Raising a lower bound with many small moment matrices: one N–N σ bond and three lone pairs of the anion C1[N-]N1

The anion CH₃N₂⁻ (SMILES C1[N-]N1, with its heavy atoms numbered from the left). Bond lengths in Å: N2–N3 1.48. We keep 8 electrons in 5 localized RHF/def2-SVP orbitals, and freeze the other 16. Filled in the mean field: 1 = σ(N2–N3), 2 = sp(N2), 3 = sp(N3), 4 = p(N2). Empty: 5 = σ*(N2–N3).

Let a_p and b_p remove an up and a down electron from orbital p, and E_pq = a_p†a_q + b_p†b_q. Then H = Σ h_pq E_pq + ½ Σ (pq|rs) (E_pq E_rs − δ_qr E_ps) is defined by these rounded integrals, with h_pq = h_qp and (pq|rs) = (qp|rs) = (rs|pq). Any others are set to zero. That can drop small repulsion integrals, apart from their mean field, which we add to h. With that and the rounding, this H is only a model of the active space. Energies are in millihartree.
h11 = −3770, h22 = −3522, h33 = −3136, h44 = −3258, h55 = −3266, h12 = −213, h13 = −165, h14 = 21, h15 = −188, h23 = 24, h24 = 14, h25 = −156, h34 = 69, h35 = 163, h45 = 5
(11|11) = 663, (11|22) = 434, (11|33) = 506, (11|44) = 456, (11|55) = 626, (22|22) = 726, (22|33) = 262, (22|44) = 586, (22|55) = 535, (33|33) = 756, (33|44) = 289, (33|55) = 468, (44|44) = 616, (44|55) = 533, (55|55) = 673
(12|12) = 26, (13|13) = 38, (14|14) = 21, (15|15) = 170, (24|24) = 90, (25|25) = 60, (34|34) = 2, (35|35) = 33, (45|45) = 27
(11|12) = 32, (11|13) = 33, (11|15) = −36, (11|23) = −5, (11|25) = 63, (11|34) = −8, (11|35) = −36, (22|12) = 11, (22|13) = 7, (22|15) = 144, (22|23) = −5, (22|25) = −28, (22|34) = 3, (22|35) = −30, (33|12) = 2, (33|13) = 17, (33|14) = −10, (33|15) = −144, (33|23) = −4, (33|24) = −7, (33|25) = 43, (33|34) = 5, (33|35) = 8, (44|12) = 19, (44|13) = 4, (44|14) = −2, (44|15) = 124, (44|23) = −4, (44|25) = 6, (44|35) = −30, (44|45) = −2, (55|12) = 25, (55|13) = 17, (55|14) = −2, (55|15) = 37, (55|23) = −5, (55|25) = 42, (55|34) = −3, (55|35) = −33
(12|13) = 4, (12|15) = 19, (12|23) = −2, (12|25) = 35, (12|34) = −2, (12|35) = −4, (13|14) = −5, (13|15) = −14, (13|23) = −3, (13|24) = −5, (13|25) = 4, (13|34) = −2, (13|35) = −31, (13|45) = −3, (14|24) = 18, (14|35) = 3, (14|45) = 20, (15|25) = −9, (15|35) = −9, (23|24) = 3, (23|25) = −2, (23|35) = 3, (24|34) = −3, (24|45) = 18, (25|34) = −3, (25|35) = −3, (34|35) = 3, (34|45) = −2

E₀ is the lowest energy of this finite-basis H for 8 electrons with total spin 0. ⟨H⟩ is linear in the moments γ_pq = ⟨E_pq⟩ and Γ(pq|rs) = ⟨E_pq E_rs⟩ − δ_qr γ_ps, the spin-free one- and two-electron reduced density matrices (RDMs). As H is real, we can take the state to be real, with γ_pq = γ_qp and Γ(pq|rs) = Γ(rs|pq) = Γ(qp|sr). Minimizing ⟨H⟩ over all values of the moments that meet a chosen set of necessary conditions is a semidefinite program, and gives a lower bound (the variational 2-RDM method, or bootstrap).

Our operators are the excitations E_pq, the triplet excitations M_pq = √6 b_p†a_q, the singlet pairs S_pq = b_q a_p + b_p a_q, the triplet pairs T_pq = √6 a_q a_p, the hole pairs S† and T†, and c_p = √2 a_p and c†. The square roots only clear fractions. Averaging a state over all directions of its spin leaves γ and Γ unchanged, so we always do so, for trial states too. Then γ and Γ determine the averages of our operators' products. Normal ordering gives
⟨S_pq†S_rs⟩ = Γ(pr|qs) + Γ(ps|qr)
For holes, add 2δ_pq w_rs + 2δ_rs w_pq − δ_ps w_rq − δ_rq w_ps to each Γ(pq|rs), where w = δ − γ.

The N-representability conditions that we impose are:
- Sum rules, two for the number of electrons and one for the total spin: Σ γ_pp = 8, Σ_r Γ(pq|rr) = 7γ_pq and Σ_r Γ(pr|rq) = −2γ_pq.
- Box bounds: 0 ≤ γ_pp ≤ 2, 0 ≤ Γ(pp|qq) ≤ 4, and any other γ is within ±1 and Γ within ±2.
- ⟨A†A⟩ ≥ 0 for each single operator A above.
- The square O†O has ⟨O†O⟩ ≥ 0 for every real combination O of the operators in a chosen basis, so that their moment matrix ⟨A†B⟩ is positive semidefinite. It has a block for each type of operator, and the constant 1 counts as type E. Complete blocks give the P (S, T), Q (S†, T†) and G (E, M) conditions. With only two holes, Q alone would already be exact.

This H is small enough to diagonalize, so we do that first. To make a trial state, we take the main kets of the exact lowest state, and optimize and round their amplitudes. This trial state, which we don't normalize, gives an upper bound. In its kets, pq creates the singlet pair a_p†b_q† + a_q†b_p†, and pp creates a_p†b_p†.
ψ = 200|11 22 33 44⟩ − 23|22 33 44 55⟩ − 7|11 33 44 55⟩ − 5|11 22 33 55⟩ − 4|12 33 44 55⟩ − 3|11 22 44 55⟩ − 3|13 22 44 55⟩
Its energy is U ≈ −14856.240, and its correlation energy, counted from its first ket, is 23. The orbitals hold 1.97, 2.00, 2.00, 2.00 and 0.03 electrons. By the gap we mean U minus the lower bound, and by a gain or loss a rise or fall of the lower bound. We also solve with complete blocks beforehand, and use that bound and E₀ to judge our progress and decide when to stop.

We start with these operators in the basis:
Complete blocks: E, M
The bound is then −14860.95.

Small matrices are cheaper than large ones, so instead of enlarging that basis we now choose small sets of operators of one type, and require each set's own moment matrix to be positive semidefinite. Sets may overlap. A step can start a new set, extend one, or merge two, and its cost is the number of new entries below the diagonal. At each step we look for moves that would rule out the current minimizer, and shortlist them by cheap estimates that use ψ. We try each candidate by solving again, and keep the one that gains most for its cost. Those that we show or work through are picked afterwards: the best of each sort of move, and a random sample of the others. Choices are made before rounding, and ties or very near ties are broken arbitrarily. Gains, losses and computed bounds follow from the rounded gaps, so a very small gain or loss shows as zero. Moments, matrix entries, weights and other diagnostics are each rounded from unrounded values, so they can disagree in the last digits, or show as zero when small. Numbers are computed in floating point unless they are called proved. Proved bounds are rounded outwards, and the windows between them come from the printed numbers, as do percentages. By the minimizer we mean the optimal moments, taken near their analytic centre if they aren't unique.

The dual solution is a certificate: it writes ⟨H⟩ as the bound plus nonnegative terms, such as weighted squares. A term's slack is its value in ψ, so the slacks add up to the gap and show where the bound, or ψ, falls short. In a tight certificate, an operator's square can therefore have a large weight only if the operator nearly annihilates ψ. A certificate's split into squares isn't unique, so squares that we quote in different places can come from different splits.

Step 1. The gap is 4.71. We try 18 candidates, and show 4.
Slack in each block or other part of the certificate, leaving out any that rounds to zero: single operators 0.34, E 2.77, M 1.60.
The minimizer has Γ(14|14) = −0.007 (0.006 in ψ; coefficient 21 in ⟨H⟩, counting every term with this moment), Γ(45|45) = −0.11 (−0.05 in ψ; coefficient 27 in ⟨H⟩), Γ(11|11) = 1.958 (1.972 in ψ), γ11 = 1.970, γ44 = 1.994, γ55 = 0.05, Γ(15|15) = −0.237, Γ(44|44) = 1.988 and Γ(55|55) = 0.05. For O = S11† + 0.9 S44† + 0.2 S55†,
⟨O†O⟩ = [4 − 4γ11 + 2Γ(11|11)] + 0.81[4 − 4γ44 + 2Γ(44|44)] + 0.04[4 − 4γ55 + 2Γ(55|55)] + 3.6Γ(14|14) + 0.8Γ(15|15) + 0.72Γ(45|45) = 0.036 + 0.000 + 0.156 − 0.025 − 0.190 − 0.079 = −0.102, against 0.015 in ψ.
candidate | a violated O | ⟨O†O⟩ | in ψ | cost | gain
start {S11†, S44†, S55†} | S11† + 0.9 S44† + 0.2 S55† | −0.10 | 0.015 | 3 | 2.33
start {S11†, S55†} | S11† + 0.1 S55† | −0.020 | 0.0009 | 1 | 1.75
start {T13†, T23†} | T13† − T23† | −0.010 | 0 | 1 | 0.28
start {T25†, T35†} | T25† − T35† | −0.010 | 0 | 1 | 0.10
We start {S11†, S55†}.

Step 2. The gap is 2.956. We try 18 candidates, and show 4.
Slack by part: single operators 0.08, E 1.79, M 1.07, S† 0.02.
Terms with most slack, taking at most one from each block: the square of E22 + 0.98 E44 − 0.8 E25 − 4.96 + … with weight 163 has 0.5; the square of M35 + 0.18 M45 + 0.15 M32 − 0.11 M42 + … with weight 64 has 0.37.
The minimizer has Γ(13|13) = −0.005 (0.003 in ψ; coefficient 38 in ⟨H⟩) and Γ(35|35) = −0.08 (−0.03 in ψ; coefficient 33 in ⟨H⟩). For A = S33†, B = S11† and C = S55†,
⟨A†A⟩ = 4 − 4γ33 + 2Γ(33|33) = 0
⟨A†B⟩ = 2Γ(13|13) = −0.010, ⟨B†B⟩ = 4 − 4γ11 + 2Γ(11|11) = 0.055
⟨A†C⟩ = 2Γ(35|35) = −0.17, ⟨B†C⟩ = 2Γ(15|15) = −0.47, ⟨C†C⟩ = 4 − 4γ55 + 2Γ(55|55) = 3.91
So O = A + 0.9B + 0.1C has ⟨O†O⟩ = −0.053, against 0.0013 in ψ.
candidate | a violated O | ⟨O†O⟩ | in ψ | cost | gain
add S22† to {S11†, S55†} | S22† + 0.8 S11† + 0.14 S55† | −0.040 | 0.0007 | 2 | 1.020
add S33† to {S11†, S55†} | S33† + 0.9 S11† + 0.1 S55† | −0.053 | 0.0013 | 2 | 1.246
start {S11†, S13†} | S13† + 0.1 S11† | −0.00084 | 0.000048 | 1 | 0.083
start {S33†, S55†} | S33† + 0.04 S55† | −0.0070 | 0.0025 | 1 | 0.656
We start {S33†, S55†}.

Step 3. The gap is 2.300. We try 18 candidates, and show 8.
The minimizer has Γ(13|13) = −0.005 (0.003 in ψ; coefficient 38 in ⟨H⟩). For A = S11†, B = S33† and C = S55†,
⟨A†A⟩ = 4 − 4γ11 + 2Γ(11|11) = 0.056
⟨A†B⟩ = 2Γ(13|13) = −0.011, ⟨B†B⟩ = 4 − 4γ33 + 2Γ(33|33) = 0.003
⟨A†C⟩ = 2Γ(15|15) = −0.47, ⟨B†C⟩ = 2Γ(35|35) = −0.11, ⟨C†C⟩ = 4 − 4γ55 + 2Γ(55|55) = 3.92
So O = A + B + 0.1C has ⟨O†O⟩ = −0.040, against 0.0035 in ψ.
candidate | a violated O | ⟨O†O⟩ | in ψ | cost | gain
merge {S11†, S55†} and {S33†, S55†} | S11† + S33† + 0.1 S55† | −0.040 | 0.0035 | 1 | 0.590
add S12† to {S11†, S55†} | S11† + 0.8 S12† + 0.1 S55† | −0.0091 | <0.00001 | 2 | 0.418
add S22† to {S11†, S55†} | S22† + 0.9 S11† + 0.15 S55† | −0.043 | 0.0005 | 2 | 0.808
add S11† to {S33†, S55†} | S11† + S33† + 0.1 S55† | −0.040 | 0.0035 | 2 | 0.590
add S22† to {S33†, S55†} | S22† + 0.7 S33† + 0.07 S55† | −0.016 | 0.0024 | 2 | 0.562
start {S15†, S33†} | S15† − 0.9 S33† | −0.014 | 0.0007 | 1 | 0.323
start {T13†, T35†} | T13† + T35† | −0.0053 | 0 | 1 | 0.487
start {T14†, T45†} | T14† − T45† | −0.0037 | 0 | 1 | 0.130
We merge {S11†, S55†} and {S33†, S55†}.

Step 4. The gap is 1.710. We try 18 candidates, and show 5.
Slack by part: single operators 0.07, E 0.95, M 0.66, S† 0.03.
candidate | a violated O | ⟨O†O⟩ | in ψ | cost | gain
add S22† to {S11†, S33†, S55†} | S22† + 0.9 S11† + 0.14 S55† | −0.038 | <0.0001 | 3 | 0.652
start {S12†, S44†, S55†} | S44† − 0.8 S12† + 0.05 S55† | −0.013 | 0.0003 | 3 | 0.218
start {S13†, S55†} | S13† − 0.02 S55† | −0.0010 | 0.00010 | 1 | 0.103
start {S15†, S25†} | S15† + S25† | −0.0048 | 0 | 1 | 0.145
start {S22†, S55†} | S22† + 0.04 S55† | −0.0055 | 0.00010 | 1 | 0.328
We start {S22†, S55†}.

Step 5. The gap is 1.382. We try 19 candidates, and show 9.
Terms with most slack: the square of E45 + 0.98 E25 + 0.82 E42 − 2.13 + … with weight 41 has 0.30; the square of M11 − 0.75 M25 + 0.72 M35 + 0.68 M31 + … with weight 19 has 0.12.
For A = S13† and B = S11†,
⟨A†A⟩ = 2 − γ11 − γ33 + Γ(11|33) + Γ(13|31) = 0
⟨A†B⟩ = −2γ13 + 2Γ(11|13) = −0.0060, ⟨B†B⟩ = 4 − 4γ11 + 2Γ(11|11) = 0.054
So O = A + 0.1B has ⟨O†O⟩ = −0.00066, against 0.000048 in ψ.
candidate | a violated O | ⟨O†O⟩ | in ψ | cost | gain
merge {S11†, S33†, S55†} and {S22†, S55†} | S11† + S22† + 0.16 S55† | −0.030 | 0.0004 | 2 | 0.324
add S22† to {S11†, S33†, S55†} | S11† + S22† + 0.16 S55† | −0.030 | 0.0004 | 3 | 0.324
add S44† to {S22†, S55†} | S44† + 0.9 S22† + 0.1 S55† | −0.023 | 0.0074 | 2 | 0.545
start {S11†, S13†} | S13† + 0.1 S11† | −0.00066 | 0.000048 | 1 | 0.079
start {S11†, S44†, S55†} | S44† + 0.9 S11† + 0.1 S55† | −0.055 | 0.0032 | 3 | 0.446
start {S13†, S55†} | S13† − 0.01 S55† | −0.00064 | 0.00010 | 1 | 0.039
start {S15†, S22†} | S15† + 0.6 S22† | −0.0045 | 0.0017 | 1 | 0.088
start {S15†, S33†} | S15† − 0.9 S33† | −0.0089 | 0.00072 | 1 | 0.052
start {S22†, S44†} | S44† + 0.7 S22† | −0.0033 | 0.010 | 1 | 0.061
We add S44† to {S22†, S55†}.

Step 6. The gap is 0.837. We try 18 candidates, and show 8.
Terms with most slack: the square of E25 + 0.56 E15 − 0.51 E45 − 1.31 + … with weight 79 has 0.23; the square of M11 + 0.22 M15 − 0.18 M33 + 0.16 M21 + … with weight 154 has 0.10.
The minimizer has Γ(12|12) = 0.002 (0.008 in ψ; coefficient 26 in ⟨H⟩). For A = S11†, B = S22† and C = S55†,
⟨A†A⟩ = 4 − 4γ11 + 2Γ(11|11) = 0.054
⟨A†B⟩ = 2Γ(12|12) = 0.004, ⟨B†B⟩ = 4 − 4γ22 + 2Γ(22|22) = 0.005
⟨A†C⟩ = 2Γ(15|15) = −0.46, ⟨B†C⟩ = 2Γ(25|25) = −0.15, ⟨C†C⟩ = 4 − 4γ55 + 2Γ(55|55) = 3.93
So O = A + B + 0.15C has ⟨O†O⟩ = −0.028, against 0 in ψ.
candidate | a violated O | ⟨O†O⟩ | in ψ | cost | gain
merge {S11†, S33†, S55†} and {S22†, S44†, S55†} | S11† + 0.8 S44† + 0.6 S22† + 0.2 S55† | −0.038 | 0.0076 | 4 | 0.425
add S22† to {S11†, S33†, S55†} | S11† + S22† + 0.15 S55† | −0.028 | 0 | 3 | 0.283
add S44† to {S11†, S33†, S55†} | S11† + S44† + 0.14 S55† | −0.034 | 0 | 3 | 0.189
add S11† to {S22†, S44†, S55†} | S11† + S44† + 0.14 S55† | −0.034 | 0 | 3 | 0.411
start {S11†, S22†, S55†} | S11† + S22† + 0.15 S55† | −0.028 | 0 | 3 | 0.272
start {S12†, S15†} | S15† + 0.6 S12† | −0.0010 | 0.00057 | 1 | 0.055
start {S15†, S22†} | S15† + 0.7 S22† | −0.0054 | 0.0024 | 1 | 0.112
start {T14†, T24†} | T14† − T24† | −0.0074 | 0 | 1 | 0.094
We add S11† to {S22†, S44†, S55†}.

We stop here, because the gap meets our target of 0.499. We did try 18 more candidates, which would have gained up to 0.126, but we leave them out. We end with 2 sets and 9 entries, for which the bound is −14856.666 and the gap is 0.426:
set | loss if removed
S11†, S33†, S55† | 0.643
S11†, S22†, S44†, S55† | 1.284
Merging all the sets of each type would take 10 entries and leave a gap of 0.412.

Completing every block, which gives all of P, Q and G, would leave a gap of 0.192. Adding the T1 and T2 conditions as well, ⟨O†O + OO†⟩ ≥ 0 for every cubic O, would leave 0.192.

The sum-of-squares certificate for the conditions that we chose, rounded to rational numbers and verified in exact arithmetic, proves E₀ ≥ −14856.667. These are some of its main squares:
weight | operator | slack
161 | E15 + 0.49 E44 + 0.33 E22 − 2.11 + … | 0.072
117 | S11† + 0.42 S22† + 0.13 S55† + 0.12 S44† | 0.0002
117 | E21 + 0.35 E11 − 0.31 E12 − 0.42 + … | 0.038
100 | S11† + 0.12 S55† | <0.0001
59 | M21 − 0.84 M25 + 0.32 M12 − 0.31 M15 + … | 0.027
22 | M15 − 0.73 M55 + 0.62 M33 + 0.19 M23 + … | 0.013
Since E15 puts an electron into the nearly full σ(N2–N3), it nearly annihilates ψ, and its square averages to only 0.027 there.
To see why S11† and S55† go together, note that S11†|22 33 44 55⟩ = S55†|11 22 33 44⟩. These kets have amplitudes −23 and 200 in ψ, so they cancel in S11† + 0.12 S55†. Its square averages to 0.00010 in ψ, against 0.052 for S11† alone.
Since E21 puts an electron into the nearly full sp(N2), it nearly annihilates ψ, and its square averages to only 0.0040 there.

With the trial state, we have proved −14856.667 ≤ E₀ ≤ −14856.240, a window of 0.427, or 1.9% of ψ's correlation energy. Our earlier diagonalization gave E₀ ≈ −14856.432, so the lower bound is off by 0.235 and the upper by 0.192.